One electron on the bare nuclei of C₄H₅F₃O (SMILES FC(F)(F)C1COC1)

The 13 nuclei of C₄H₅F₃O are fixed by this idealized Z-matrix, in bohr and degrees:
F1
C2 F1 2.55
F3 C2 2.55 F1 108
F4 C2 2.55 F1 107.9 F3 −117
C5 C2 2.81 F1 110.3 F3 123
C6 C5 2.88 C2 115.5 F1 −169
O7 C6 2.74 C5 91 C2 128
C8 O7 2.74 C6 90.3 C5 −13
H9 C5 2.07 C2 112.9 F1 60
H10 C6 2.07 C5 115.2 C2 −117
H11 C6 2.07 C5 117 C2 14
H12 C8 2.07 C5 115.2 C2 117
H13 C8 2.07 C5 117 C2 −14
One nonrelativistic electron in ℝ³ has H = −½Δ − Σ Zᵢ/rᵢ in atomic units. We enclose the deepest levels of this ion, C₄H₅F₃O⁶³⁺.

Bounds are rounded outwards (lower ones down, upper ones up). Percentages come from the printed numbers.

Near a nucleus Z, the other 12 attract by Φ + U₁ + U₂ + …, where the multipole Uₗ has the angular mean square (Mₗrˡ)²/(2l+1), so M₁ is the field. Its 1s level should be near e = −Z²/2 − Φ. Distances are shown rounded, but all sums use them unrounded.
F1: Φ = 6/2.55 + 9/4.13 + 9/4.12 + 6/4.40 + 6/7.002 + 8/7.94 + 6/5.74 + 1/5.005 + 1/8.39 + 1/7.55 + 1/6.52 + 1/5.78 ≈ 11.767, so e ≈ −52.267. The fields, 0.92 from C2, 0.53 from F4, 0.53 from F3, 0.31 from C5 and 8 more, combine to M₁ = 2.42; M₂ = 0.537 and M₃ = 0.149.
F3: Φ = 9/4.13 + 6/2.55 + 9/4.14 + 6/4.45 + 6/5.42 + 8/6.58 + 6/5.40 + 1/6.26 + 1/7.21 + 1/4.82 + 1/7.19 + 1/4.80 ≈ 12.345, so e ≈ −52.845. The fields, 0.92 from C2, 0.53 from F1, 0.53 from F4, 0.30 from C5 and 8 more, combine to M₁ = 2.37; M₂ = 0.491 and M₃ = 0.144.
F4: Φ = 9/4.12 + 6/2.55 + 9/4.14 + 6/4.39 + 6/5.73 + 8/7.93 + 6/6.99 + 1/4.97 + 1/6.51 + 1/5.77 + 1/8.38 + 1/7.53 ≈ 11.772, so e ≈ −52.272. The fields, 0.92 from C2, 0.53 from F1, 0.53 from F3, 0.31 from C5 and 8 more, combine to M₁ = 2.42; M₂ = 0.536 and M₃ = 0.149.
O7: Φ = 9/7.94 + 6/6.29 + 9/6.58 + 9/7.93 + 6/4.01 + 2×6/2.74 + 1/5.19 + 1/4.01 + 2×1/3.98 + 1/4.001 ≈ 11.661, so e ≈ −43.661. The fields, 0.80 from C6, 0.80 from C8, 0.37 from C5, 0.21 from F3 and 8 more, combine to M₁ = 2.25; M₂ = 0.402 and M₃ = 0.149.

Cutting space into disjoint balls and their exterior, with Neumann conditions, lowers every level. For a nucleus alone in a ball of radius d, the slopes of hydrogen's regular s and p solutions at Zd give floors, in units of Z²: F (d = 1) has its first two levels above −0.501×81 and −0.149×81; O (d = 0.7) has its first two levels above −0.503×64 and −0.181×64; C (d = 0.7) has no level under −0.522×36; H (d = 0.5) has no level under −3.056. In C2's ball the others attract by at most Σ Z/(distance − 0.7) ≈ 3×9/1.85 + 6/2.11 + 2×6/4.11 + 8/5.59 + 1/3.39 + 2×1/5.54 + 1/4.40 + 1/4.39, which rounds up to 22.9. The exterior's potential is harmonic, so it is lowest on some ball's surface. For each ball, here are that attraction, the floors under its first two levels, and the floor under the potential on its surface.
ball | others | first | second | surface
F1, F4 | 15.8 | −56.4 | −27.9 | −24.8
C2 | 22.9 | −41.7 | – | −31.5
F3 | 16.6 | −57.2 | −28.7 | −25.6
C5 | 20.0 | −38.8 | – | −28.6
C6, C8 | 17.4 | −36.2 | – | −26.0
O7 | 14.3 | −46.5 | −25.9 | −25.8
H9 (the worst H) | 17.0 | −20.1 | – | −19.0
So at most 4 levels lie under ρ = −41.7, set by C2's first level, and the ground energy is at least −57.2, against −2048 for the united atom. The balls tried give no ρ a full hartree above the 1s levels of C, so those aren't enclosed.

With that count, Temple's lower bound lies about σ²/(−41.7 − e) under the energy of a trial function with variance σ². A plain 1s has σ² ≈ M₁²/Z² + 9M₂²/2Z⁴ + 45M₃²/Z⁶. The factor 1 + Σ Uₗ(1/(lZ²) + r/((l+1)Z)), over l ≤ L, cancels those multipoles and gains about 9M₁²/4Z⁴ + 15M₂²/2Z⁶ + 525M₃²/8Z⁸.
F1: σ² ≈ 2.42²/81 + 0.537²/1458 + 0.149²/11810 ≈ 0.073, and with every remainder bounded it is at most 0.073, costing 0.073/10.6 = 0.0069. Polarizing gains 0.0020 + 4.1×10⁻⁶ + 3.4×10⁻⁸, and leaves σ² ≤ 0.00033, 3.3×10⁻⁵, 3.0×10⁻⁵ for L = 1, 2, 3.
F3: σ² ≈ 2.37²/81 + 0.491²/1458 + 0.144²/11810 ≈ 0.070, and with every remainder bounded it is at most 0.070, costing 0.070/11.1 = 0.0063. Polarizing gains 0.0019 + 3.4×10⁻⁶ + 3.2×10⁻⁸, and leaves σ² ≤ 0.00028, 3.1×10⁻⁵, 2.8×10⁻⁵ for L = 1, 2, 3.
F4: σ² ≈ 2.42²/81 + 0.536²/1458 + 0.149²/11810 ≈ 0.073, and with every remainder bounded it is at most 0.073, costing 0.073/10.6 = 0.0069. Polarizing gains 0.0020 + 4.1×10⁻⁶ + 3.4×10⁻⁸, and leaves σ² ≤ 0.00033, 3.3×10⁻⁵, 3.0×10⁻⁵ for L = 1, 2, 3.
O7: σ² ≈ 2.25²/64 + 0.402²/910 + 0.149²/5825 ≈ 0.079, and with every remainder bounded it is at most 0.079, costing 0.079/1.96 = 0.040. Polarizing gains 0.0028 + 4.6×10⁻⁶ + 8.7×10⁻⁸, and leaves σ² ≤ 0.00034, 6.2×10⁻⁵, 5.7×10⁻⁵ for L = 1, 2, 3.

Lehmann's method treats the 4 functions together: if (H−λ)(H−ρ) is negative on the span of m of them, m levels lie between λ and ρ. Terms between sites are bounded by Cauchy–Schwarz. This and Ritz's upper bounds take 0.7 s of interval arithmetic. The table has each level's enclosure without polarization, its widths before rounding as L grows, and the best enclosure.
level | near | L=0 | widths at L=1, 2, 3 | best | width/Φ
1 | F3 | [−52.8509, −52.8446] | 2×10⁻⁵, 2×10⁻⁶, 2×10⁻⁶ | [−52.846550, −52.846547] | 2×10⁻⁵%
2 | F4 | [−52.2793, −52.2724] | 3×10⁻⁵, 3×10⁻⁶, 2×10⁻⁶ | [−52.274440, −52.274437] | 3×10⁻⁵%
3 | F1 | [−52.2743, −52.2673] | 3×10⁻⁵, 3×10⁻⁶, 2×10⁻⁶ | [−52.269337, −52.269334] | 3×10⁻⁵%
4 | O7 | [−43.702, −43.661] | 0.0002, 3×10⁻⁵, 2×10⁻⁵ | [−43.66389, −43.66385] | 0.0003%

Only the rounding of the Z-matrix makes Φ differ within {F1, F4}, which symmetry would make equivalent. The F levels spread over at least 0.577, from F3 up to F1. To more digits O7's e is in [−43.6610777, −43.6610776], so level 4 lies between 0.00277 and 0.00282 below it. The balls' −57.2 was 8.2% too low.